Three-spin clusters in a Heisenberg magnet on a ring of eight sites

Site i has spin sᵢ and spin vector Sᵢ (ħ = 1). Enclose the lowest eigenvalue E₀ of
  (a) H = S₁·S₂ + S₁·S₈ + S₂·S₃ + S₃·S₄ + S₄·S₅ + S₅·S₆ + S₆·S₇ + S₇·S₈, with all spins 1/2
  (b) H = 3S₁·S₂ + 2S₁·S₈ + 3S₂·S₃ + 2S₃·S₄ + 2S₄·S₅ + 3S₅·S₆ + 3S₆·S₇ + 2S₇·S₈, with all spins 1/2
  (c) H = 3S₁·S₂ + 2S₁·S₈ + 2S₂·S₃ + 3S₃·S₄ + 2S₄·S₅ + 3S₅·S₆ + 2S₆·S₇ + 3S₇·S₈, with all spins 1/2

Bounds are rounded outwards (lower ones down, upper ones up). Percentages come from the rounded numbers as printed.

(a) Giving each term its own lowest eigenvalue, E₀ ≥ −6. On the doublets of three spins ½, the swaps 2Sᵢ·Sⱼ + ½ act as reflections in mirrors 60° apart. So a cluster with couplings u, v, w has the levels −(u + v + w)/4 ± R/2, with R² = u² + v² + w² − uv − uw − vw, and a quartet at (u + v + w)/4. Split H into these parts:
  S₁·S₂ + S₁·S₈ has R² = 1 + 1 − 1 = 1, minimum −1
  S₂·S₃ + S₃·S₄ has R² = 1, minimum −1
  S₄·S₅ + S₅·S₆ has R² = 1, minimum −1
  S₆·S₇ + S₇·S₈ has R² = 1, minimum −1
So E₀ ≥ −4.

For an upper bound, take −3a + 4b + 2c − d, where a = (1,2)(3,4)(5,6)(7,8), b = (1,8)(2,3)(4,5)(6,7), c = (1,2)(3,4)(5,8)(6,7), d = (1,4)(2,8)(3,5)(6,7) are products of singlets (↑↓ − ↓↑)/√2. Between two of them, Sᵢ·Sⱼ is −3/4 or 3/4 times the overlap if their bonds link i to j in an odd or even number of steps, and otherwise 0. So
  ⟨a|H|a⟩ = (3/4)(−1 − 1 − 1 − 1) = −3
  ⟨a|b⟩ = −1/8, ⟨a|H|b⟩ = (−3/32)(−1 − 1 − 1 − 1 − 1 − 1 − 1 − 1) = 3/4
  ⟨a|c⟩ = −1/2, ⟨a|H|c⟩ = (−3/8)(−1 − 1 − 1 − 1 − 1) = 15/8
  ⟨a|d⟩ = −1/8, ⟨a|H|d⟩ = (−3/32)(−1 + 1 − 1 − 1 + 1 − 1 − 1 − 1) = 3/8
  ⟨b|H|b⟩ = (3/4)(−1 − 1 − 1 − 1) = −3
  ⟨b|c⟩ = 1/4, ⟨b|H|c⟩ = (3/16)(−1 − 1 − 1 − 1 − 1 − 1) = −9/8
  ⟨b|d⟩ = 1/4, ⟨b|H|d⟩ = (3/16)(1 − 1 − 1 + 1 − 1 − 1) = −3/8
  ⟨c|H|c⟩ = (3/4)(−1 − 1 − 1) = −9/4
  ⟨c|d⟩ = 1/4, ⟨c|H|d⟩ = (3/16)(−1 + 1 − 1 − 1 + 1 − 1) = −3/8
  ⟨d|H|d⟩ = (3/4)(−1) = −3/4
and ⟨H⟩ = [9·(−3) − 24·(3/4) − 12·(15/8) + 6·(3/8) + 16·(−3) + 16·(−9/8) − 8·(−3/8) + 4·(−9/4) − 4·(−3/8) − 3/4]/[9 − 24·(−1/8) − 12·(−1/2) + 6·(−1/8) + 16 + 16·(1/4) − 8·(1/4) + 4 − 4·(1/4) + 1] = −546/157 ≤ −3.4777.

Hence −4 ≤ E₀ ≤ −3.4777, a gap of 15% of the trial energy's depth below the spectrum's mean (at 0). Numerically (uncertified) E₀ ≈ −3.6511, so the lower bound has 67% of the slack.

(b) Term by term, E₀ ≥ −15. Split H into these parts:
  S₁·S₂ + S₂·S₃ has R² = 1, minimum −1
  2S₁·S₂ + 2S₁·S₈ has R² = 4 + 4 − 4 = 4, minimum −2
  2S₂·S₃ + 2S₃·S₄ has R² = 4, minimum −2
  2S₄·S₅ + 2S₅·S₆ has R² = 4, minimum −2
  S₅·S₆ + S₆·S₇ has R² = 1, minimum −1
  2S₆·S₇ + 2S₇·S₈ has R² = 4, minimum −2
The shared terms add up: 1 + 2 = 3 for S₁·S₂, S₂·S₃, S₆·S₇; 2 + 1 = 3 for S₅·S₆. So E₀ ≥ −10.

For an upper bound, take −2a + 2b + c + d, where a = (1,2)(3,4)(5,6)(7,8), b = (1,8)(2,3)(4,5)(6,7), c = (1,2)(3,4)(5,8)(6,7), d = (1,4)(2,3)(5,6)(7,8). So
  ⟨a|H|a⟩ = (3/4)(−3 − 2 − 3 − 2) = −15/2
  ⟨a|b⟩ = −1/8, ⟨a|H|b⟩ = (−3/32)(−3 − 2 − 3 − 2 − 2 − 3 − 3 − 2) = 15/8
  ⟨a|c⟩ = −1/2, ⟨a|H|c⟩ = (−3/8)(−3 − 2 − 3 − 3 − 2) = 39/8
  ⟨a|d⟩ = −1/2, ⟨a|H|d⟩ = (−3/8)(−3 − 3 − 2 − 3 − 2) = 39/8
  ⟨b|H|b⟩ = (3/4)(−2 − 3 − 2 − 3) = −15/2
  ⟨b|c⟩ = 1/4, ⟨b|H|c⟩ = (3/16)(−3 − 2 − 3 − 2 − 2 − 3) = −45/16
  ⟨b|d⟩ = 1/4, ⟨b|H|d⟩ = (3/16)(−2 − 3 − 2 − 3 − 3 − 2) = −45/16
  ⟨c|H|c⟩ = (3/4)(−3 − 2 − 3) = −6
  ⟨c|d⟩ = 1/4, ⟨c|H|d⟩ = (3/16)(−3 − 3 − 2 − 3 − 3 − 2) = −3
  ⟨d|H|d⟩ = (3/4)(−3 − 3 − 2) = −6
and ⟨H⟩ = [4·(−15/2) − 8·(15/8) − 4·(39/8) − 4·(39/8) + 4·(−15/2) + 4·(−45/16) + 4·(−45/16) − 6 + 2·(−3) − 6]/[4 − 8·(−1/8) − 4·(−1/2) − 4·(−1/2) + 4 + 4·(1/4) + 4·(1/4) + 1 + 2·(1/4) + 1] = −309/35 ≤ −8.8285.

Hence −10 ≤ E₀ ≤ −8.8285, a gap of 13% of the trial energy's depth below the spectrum's mean (at 0). Numerically E₀ ≈ −9.1646, so the lower bound has 71% of the slack.

(c) Term by term, E₀ ≥ −15. Split H into these parts:
  3S₁·S₂ + 2S₁·S₈ has R² = 9 + 4 − 6 = 7, minimum −5/4 − √7/2
  2S₂·S₃ + 3S₃·S₄ has R² = 4 + 9 − 6 = 7, minimum −5/4 − √7/2
  2S₄·S₅ + 3S₅·S₆ has R² = 7, minimum −5/4 − √7/2
  2S₆·S₇ + 3S₇·S₈ has R² = 7, minimum −5/4 − √7/2
So E₀ ≥ −5 − 2√7 ≥ −10.2916.

For an upper bound, take 4a − b − c − d, where a = (1,2)(3,4)(5,6)(7,8), b = (1,8)(2,3)(4,5)(6,7), c = (1,2)(3,4)(5,8)(6,7), d = (1,2)(3,6)(4,5)(7,8). So
  ⟨a|H|a⟩ = (3/4)(−3 − 3 − 3 − 3) = −9
  ⟨a|b⟩ = −1/8, ⟨a|H|b⟩ = (−3/32)(−3 − 2 − 2 − 3 − 2 − 3 − 2 − 3) = 15/8
  ⟨a|c⟩ = −1/2, ⟨a|H|c⟩ = (−3/8)(−3 − 3 − 3 − 2 − 3) = 21/4
  ⟨a|d⟩ = −1/2, ⟨a|H|d⟩ = (−3/8)(−3 − 3 − 2 − 3 − 3) = 21/4
  ⟨b|H|b⟩ = (3/4)(−2 − 2 − 2 − 2) = −6
  ⟨b|c⟩ = 1/4, ⟨b|H|c⟩ = (3/16)(−3 − 2 − 2 − 3 − 2 − 2) = −21/8
  ⟨b|d⟩ = 1/4, ⟨b|H|d⟩ = (3/16)(−3 − 2 − 2 − 2 − 2 − 3) = −21/8
  ⟨c|H|c⟩ = (3/4)(−3 − 3 − 2) = −6
  ⟨c|d⟩ = 1/4, ⟨c|H|d⟩ = (3/16)(−3 − 3 − 2 − 3 − 2 − 3) = −3
  ⟨d|H|d⟩ = (3/4)(−3 − 2 − 3) = −6
and ⟨H⟩ = [16·(−9) − 8·(15/8) − 8·(21/4) − 8·(21/4) − 6 + 2·(−21/8) + 2·(−21/8) − 6 + 2·(−3) − 6]/[16 − 8·(−1/8) − 8·(−1/2) − 8·(−1/2) + 1 + 2·(1/4) + 2·(1/4) + 1 + 2·(1/4) + 1] = −555/59 ≤ −9.4067.

Hence −10.2916 ≤ E₀ ≤ −9.4067, a gap of 9.4% of the trial energy's depth below the spectrum's mean (at 0). Numerically E₀ ≈ −9.6606, so the lower bound has 71% of the slack.